A Delsarte–Yudin test of a cyclic code of length 23 and dimension 12 over GF(2) as a ground state of 1/(r² + 2) on S²²

N = 4096 classical particles lie on the unit sphere in ℝ²³, and r is the chord between two. The energy E sums 1/(r² + 2) over all 8386560 pairs, and E₀ is its minimum. The candidate is the sequences of length 23 over GF(2) that obey the linear recurrence with characteristic polynomial z¹² + z¹¹ + z¹⁰ + z⁹ + z⁸ + z⁵ + z² + 1, with each symbol replaced by ±1 and the whole vector normalized.

Bounds are rounded outwards (lower ones down, upper ones up). Unlike other decimals, differences from a bound (also as percentages) use its printed value, and shares of the slack are rounded so that they add up.

Words that differ in w places have the inner product 1 − (2/23)w. The code is linear, and listing it gives each word's partners as 253 at w = 7, 506 at w = 8, 1288 at w = 11, 1288 at w = 12, 506 at w = 15, 253 at w = 16, 1 at w = 23.

With t = x·y = 1 − r²/2, a pair has f(t) = 1/(4 − 2t). The zonal polynomials of S²² are P₁ = t, P₂ = (23t² − 1)/22, P₃ = (25t³ − 3t)/22, P₄ = (225t⁴ − 50t² + 1)/176, P₅ = (261t⁵ − 90t³ + 5t)/176, P₆ = (8091t⁶ − 3915t⁴ + 405t² − 5)/4576, P₇ = (9889t⁷ − 6293t⁵ + 1015t³ − 35t)/4576, … Decimals are calculated from unrounded values, and then rounded.
t | partners n | f | P₂ | P₃ | P₄ | P₅
−1 | 1 | 1/6 | 1 | −1 | 1 | −1
−9/23 | 253 | 23/110 | 29/253 | −1971/133837 | −0.0078450 | 0.0059173
−7/23 | 506 | 23/106 | 13/253 | 1267/133837 | −0.0096643 | 0.0018972
−1/23 | 1288 | 23/94 | −1/23 | 71/12167 | 1441/279841 | −7681/6436343
1/23 | 1288 | 23/90 | −1/23 | −71/12167 | 1441/279841 | 7681/6436343
7/23 | 506 | 23/78 | 13/253 | −1267/133837 | −0.0096643 | −0.0018972
9/23 | 253 | 23/74 | 29/253 | 1971/133837 | −0.0078450 | −0.0059173
So E/N = ½ Σ n f = 517.50194. The candidate's structure factors S_k = 1 + Σ n P_k are S₁ = 0, S₂ = 0, S₃ = 0, S₄ = 18432/12167, S₅ = 0, S₆ = 0.15900, S₇ = 0, so it's a 3-design. Any configuration's S_k are sums of squares, and for h = Σ c_k P_k,
2E/N = 4096c₀ − h(1) + Σ n (f − h) + Σ_(k≥1) c_k S_k.
A bound needs h ≤ f and c₁, c₂, … ≥ 0.

In an ideal 6-design, the 4095 partners would have Σt = −1, Σt² = 4073/23, Σt³ = −1, Σt⁴ = 11713/575, Σt⁵ = −1, Σt⁶ = 3061/1035. Radau quadrature puts them at −1 and the roots of 99675t³ + 1575t² − 11075t − 63, that is at −1, −0.3385, −0.0057, 0.3284, with weights 0.78, 760.18, 2507.71, 826.33. Let h touch f nearby. The divided differences of f at −1, −1/3, −1/3, 0, 0, 1/3, 1/3 start, order by order, with 1/6, 1/14, 3/98, 3/196, 3/392, 9/1960, 27/9800.
Newton's products expand as
t + 1 = 1 + P₁
(t + 1)(t + 1/3) = 26/69 + (4/3) P₁ + (22/23) P₂
(t + 1)(t + 1/3)² = 38/207 + (202/225) P₁ + (110/69) P₂ + (22/25) P₃
(t + 1)(t + 1/3)²t = 202/5175 + (14/45) P₁ + (22/23) P₂ + (22/15) P₃ + (176/225) P₄
(t + 1)(t + 1/3)²t² = 14/1035 + (26/225) P₁ + (286/621) P₂ + (6446/6525) P₃ + (176/135) P₄ + (176/261) P₅
(t + 1)(t + 1/3)²t²(t − 1/3) = 8/15525 + (8/675) P₁ + (3608/54027) P₂ + (5368/19575) P₃ + (34672/62775) P₄ + (704/783) P₅ + (4576/8091) P₆
So h = 0.25280237 + (7897/61250) P₁ + (51722/817075) P₂ + (26631/888125) P₃ + (38434/2848125) P₄ + (198/35525) P₅ + (1716/1101275) P₆. The slack f − h = (27/9800)(t + 1)(t + 1/3)²t²(t − 1/3)²/(2 − t) is nonnegative on [−1, 1). Hence E₀/N ≥ (4096c₀ − h(1))/2 ≈ (4096 × 0.25280237 − 3643/7350)/2, and
517.4914 ≤ E₀/N ≤ 517.5020.

These bounds differ by 0.0106, which is 9.5% of the 0.112 saved over random positions. Of the slack, 0.2% comes from t = −9/23, 0.1% from t = −7/23, 0.2% from t = −1/23, 0.2% from t = 1/23, 0.1% from t = 7/23, 0.8% from t = 9/23, 97.2% from S₄ and 1.2% from S₆.

Lower degrees give 511.8 (degree 1, contacts at −0.0002), 515.5 (degree 2, contacts at −1, 0.043), 517.39 (degree 3, contacts at −0.211, 0.205), 517.460 (degree 4, contacts at −1, −0.168, 0.238) and 517.490 (degree 5, contacts at −0.363, −0.023, 0.319).